Closed walks for free fermions on an infinite decorated chain of five sites per cell

Each site has one fermion mode, and the number of particles is free. H is the sum of h over all shifts of the site numbers by multiples of 5. Enclose the ground-state energy per cell, e₀, for
  (a) h = (−2c₁†c₂ − c₁†c₄ − c₂†c₃ − 2c₂†c₆ − 2c₃†c₄ − 2c₃†c₅ − c₃†c₆ − c₄†c₉ − 2c₅†c₁₀ + h.c.)
  (b) h = (−c₁†c₂ − c₁†c₄ − c₂†c₃ + c₂†c₆ − c₃†c₄ + c₃†c₅ + c₃†c₆ − c₄†c₉ + c₅†c₁₀ + h.c.)
  (c) h = (−c₁†c₂ − 2c₁†c₄ − c₂†c₃ − c₂†c₆ − c₃†c₄ + c₃†c₅ − 2c₃†c₆ − c₄†c₉ − 2c₅†c₁₀ + h.c.)

Bounds, including intermediate ones, are rounded outwards (lower ones down, upper ones up). Percentages come from the rounded numbers as printed.

(a) Let T be the one-particle matrix, with traces per cell. Filling its negative levels gives e₀ = (tr T − S)/2, with S = tr |T|. S is bounded through the traces of powers of T, which are sums over closed walks. Here tr T = 0. Applied to each site's unit vector, T, T² and T³ give the nonzero amplitudes (with × marking repeats)
  site 1: {−2 ×2, −1 ×2}, {1 ×2, 2 ×2, 3, 4 ×3, 10}, {−32, −30, −22, −21, −12, −8 ×3, −5 ×2, −4 ×6, −3, −2, −1}
  site 2: {−2 ×2, −1}, {1, 2 ×4, 4 ×3, 9}, {−32, −30, −22, −8 ×5, −6, −5, −4 ×4, −2 ×3}
  site 3: {−2 ×2, −1 ×2}, {2 ×4, 3, 4 ×3, 10}, {−36, −29, −22, −21, −16 ×2, −8 ×3, −4 ×4, −3, −2 ×3}
  site 4: {−2, −1 ×3}, {1 ×3, 2 ×2, 3 ×2, 4 ×2, 7}, {−29, −22, −15 ×2, −14, −12, −8 ×2, −6, −5, −4, −3 ×2, −2 ×3, −1 ×3}
  site 5: {−2 ×3}, {2 ×2, 4 ×5, 12}, {−40 ×2, −36, −14, −12 ×2, −8 ×5, −4 ×4}
Their squared norms add up to tr T² = 10 + 9 + 10 + 7 + 12 = 48, tr T⁴ = 167 + 146 + 173 + 110 + 232 = 828 and tr T⁶ = 3345 + 2865 + 3851 + 2353 + 5364 = 17778. By Hölder's inequality, √((tr T²)³/tr T⁴) ≤ S ≤ √(n tr T²) for n sites. That is √(48³/828) ≤ S ≤ √(5·48), or 11.5570 ≤ S ≤ 15.4920.

By the rows' sums of absolute values, every level has a size x between 0 and 6. Sum over the levels a polynomial that is nonnegative there, and whose only odd power is x:
  (2x − 5)²(6 − x)(x + 11) = −4x⁴ + 339x² − 1445x + 1650, so S ≤ (−4·828 + 339·48 + 1650·5)/1445 = 4242/289 ≤ 14.6783
  (x² − 7x + 10)²(x² + 14x + 59) = x⁶ − 68x⁴ + 2211x² − 6860x + 5900, so S ≤ (17778 − 68·828 + 2211·48 + 5900·5)/6860 ≤ 14.1549
Finally, e₀ = −S/2.

Hence −7.0775 ≤ e₀ ≤ −5.7785, a gap of 22% of the upper bound's depth below the spectrum's mean (at 0). A grid of wavevectors gives −6.824 (uncertified).

(b) Here tr T = 0. Applied to each site's unit vector, T, T² and T³ give the nonzero amplitudes
  site 1: {−1 ×2, 1 ×2}, {−1 ×4, 1 ×2, 2, 4}, {−7 ×2, −2, −1 ×6, 1 ×5, 2, 3, 6 ×2}
  site 2: {−1 ×2, 1}, {−1 ×6, 1, 2, 3}, {−7 ×2, −2 ×2, −1 ×4, 1 ×6, 2, 6}
  site 3: {−1 ×2, 1 ×2}, {−1 ×2, 1 ×4, 2, 4}, {−7 ×2, −2, −1 ×4, 1 ×4, 2 ×3, 6 ×2}
  site 4: {−1 ×4}, {−1 ×2, 1 ×4, 2, 4}, {−7 ×2, −6 ×2, −1 ×7, 1 ×3, 2}
  site 5: {1 ×3}, {−1 ×2, 1 ×5, 3}, {−2, −1 ×3, 1 ×6, 3, 5 ×2, 6}
So tr T² = 4 + 3 + 4 + 4 + 3 = 18, tr T⁴ = 26 + 20 + 26 + 26 + 16 = 114 and tr T⁶ = 198 + 156 + 194 + 184 + 108 = 840. By Hölder's inequality, √(18³/114) ≤ S ≤ √(5·18), or 7.1524 ≤ S ≤ 9.4869.

Now x ≤ 4:
  (2x − 3)²(4 − x)(x + 7) = −4x⁴ + 139x² − 363x + 252, so S ≤ (−4·114 + 139·18 + 252·5)/363 = 1102/121 ≤ 9.1075
  (2x² − 8x + 7)²(2x² + 16x + 39) = 8x⁶ − 172x⁴ + 1894x² − 3584x + 1911, so S ≤ (8·840 − 172·114 + 1894·18 + 1911·5)/3584 ≤ 8.5824
  x(2x − 5)²(4 − x)(36x² + 324x + 845) = −144x⁶ + 4504x⁴ − 56325x² + 84500x, so S ≥ (144·840 − 4504·114 + 56325·18)/84500 ≥ 7.3533
Finally, e₀ = −S/2.

Hence −4.2912 ≤ e₀ ≤ −3.6766, a gap of 17% of the upper bound's depth below the spectrum's mean (at 0). A grid of wavevectors gives −4.112.

(c) Here tr T = 0. Applied to each site's unit vector, T, T² and T³ give the nonzero amplitudes
  site 1: {−2 ×2, −1 ×2}, {−2, 1 ×3, 2 ×2, 3, 4, 10}, {−29, −28, −14, −12, −10 ×2, −4 ×2, −3, −2 ×5, −1 ×2, 1, 4, 7}
  site 2: {−1 ×3}, {−1, 1 ×2, 2 ×4, 3 ×2}, {−14, −12, −11, −7, −5, −4 ×2, −3, −2 ×3, −1 ×3, 2 ×2, 4}
  site 3: {−2, −1 ×2, 1}, {−2 ×2, 1 ×2, 2 ×2, 3, 5, 7}, {−28, −19, −11, −9 ×2, −5, −4, −3, −2 ×4, −1 ×2, 4 ×2, 15}
  site 4: {−2, −1 ×3}, {−1, 1 ×3, 2 ×2, 3, 4, 5, 7}, {−29, −19, −17 ×2, −7, −5 ×2, −4 ×2, −3, −2 ×4, −1 ×3, 3, 7}
  site 5: {−2 ×2, 1}, {−2 ×3, −1 ×2, 4 ×2, 9}, {−28 ×2, −8 ×2, 1, 2 ×2, 3, 4 ×4, 7 ×2, 15}
So tr T² = 10 + 3 + 7 + 7 + 9 = 36, tr T⁴ = 140 + 37 + 101 + 111 + 127 = 516 and tr T⁶ = 2294 + 615 + 1753 + 1997 + 2101 = 8760. By Hölder's inequality, √(36³/516) ≤ S ≤ √(5·36), or 9.5088 ≤ S ≤ 13.4165.

Now x ≤ 6:
  (2x − 5)²(6 − x)(x + 11) = −4x⁴ + 339x² − 1445x + 1650, so S ≤ (−4·516 + 339·36 + 1650·5)/1445 = 3678/289 ≤ 12.7267
  (x² − 6x + 7)²(x² + 12x + 43) = x⁶ − 51x⁴ + 1191x² − 3024x + 2107, so S ≤ (8760 − 51·516 + 1191·36 + 2107·5)/3024 ≤ 11.8569
Finally, e₀ = −S/2.

Hence −5.9285 ≤ e₀ ≤ −4.7544, a gap of 25% of the upper bound's depth below the spectrum's mean (at 0). A grid of wavevectors gives −5.586.